Matching powers in a factorization for a sextic potential in three dimensions

(a) A particle in three dimensions has H = −∇² + V with V = r⁶/4 + r⁴/2 − 13r²/4 (ħ²/2m = 1). E₀ is its lowest energy with angular momentum ℓ = 1. Choose the factorization so as to cancel as much of V as possible. Does it give E₀ exactly?
(b) As in (a), with V = r⁶/4 + 3r⁴ + 11r²/2.

Bounds are rounded outwards (lower ones down, upper ones up). Percentages come from the rounded numbers as printed.

(a) Writing ψ = rYf(r), with Y a spherical harmonic, makes f a radial function in 5 dimensions, with ∇²f = f″ + 4f′/r and weight r⁴.

For real W(r), integrating ‖f′ + Wf‖² by parts gives H = A†A + U, with A = d/dr + W and U = V + div W − W², where div W = W′ + 4W/r (it is enough to treat f that vanish near r = 0). As A†A ≥ 0, E₀ ≥ inf U, and a number lies under U if the difference can be written with no negative term. Take W = ar³ + br, and cancel the coefficients in U of
  r⁶: 1/4 − a² = 0, take a = 1/2
  r⁴: 1/2 − 2ab = 1/2 − b = 0, so b = 1/2

With W = r³/2 + r/2,
  div W = 7r²/2 + 5/2 and W² = r⁶/4 + r⁴/2 + r²/4
  U = 5/2
is constant. A annihilates χ = exp(−∫W), and χ = e^(−r⁴/8 − r²/4) has finite energy. So E₀ = 5/2 exactly.

For comparison: take f = (1 + 5r²/2)φ with φ = e^(−5r²/4), so that f′/φ = 5r/2 − 25r³/4. Averaging over the normalized φ², ⟨rⁿ⁺²⟩/⟨rⁿ⟩ = (n + 5)/5, so ⟨r²⟩ = 1, ⟨r⁴⟩ = 7/5, ⟨r⁶⟩ = 63/25, ⟨r⁸⟩ = 693/125 and ⟨r¹⁰⟩ = 9009/625. Then
  norm = ⟨25r⁴/4 + 5r² + 1⟩ = 35/4 + 5 + 1 = 59/4
  kinetic = ⟨625r⁶/16 − 125r⁴/4 + 25r²/4⟩ = 1575/16 − 175/4 + 25/4 = 975/16
  potential = ⟨25r¹⁰/16 + 35r⁸/8 − 281r⁶/16 − 63r⁴/4 − 13r²/4⟩ = 9009/400 + 4851/200 − 17703/400 − 441/20 − 13/4 = −1139/50
and E₀ ≤ (975/16 − 1139/50)/(59/4) = 15263/5900 < 2.587. That is too high by 1.6% of the height above the bottom of the well (5.41).

(b) Take W = ar³ + br, and cancel the coefficients in U of
  r⁶: 1/4 − a² = 0, take a = 1/2
  r⁴: 3 − 2ab = 3 − b = 0, so b = 3

With W = r³/2 + 3r,
  div W = 7r²/2 + 15 and W² = r⁶/4 + 3r⁴ + 9r²
  U = 15
is constant. A annihilates χ = exp(−∫W), and χ = e^(−r⁴/8 − 3r²/2) has finite energy. So E₀ = 15 exactly.

For comparison: the state f = e^(−ar²/2) has ⟨rⁿ⁺²⟩/⟨rⁿ⟩ = (n + 5)/(2a), and kinetic energy 5a/2. So ⟨H⟩ = 5a/2 + 315/(32a³) + 105/(4a²) + 55/(4a), which has a minimum near a = 3.52, and a = 7/2 gives E₀ ≤ 35/4 + 45/196 + 15/7 + 55/14 = 1475/98 < 15.0511. That is too high by 0.34% of the height above the bottom of the well.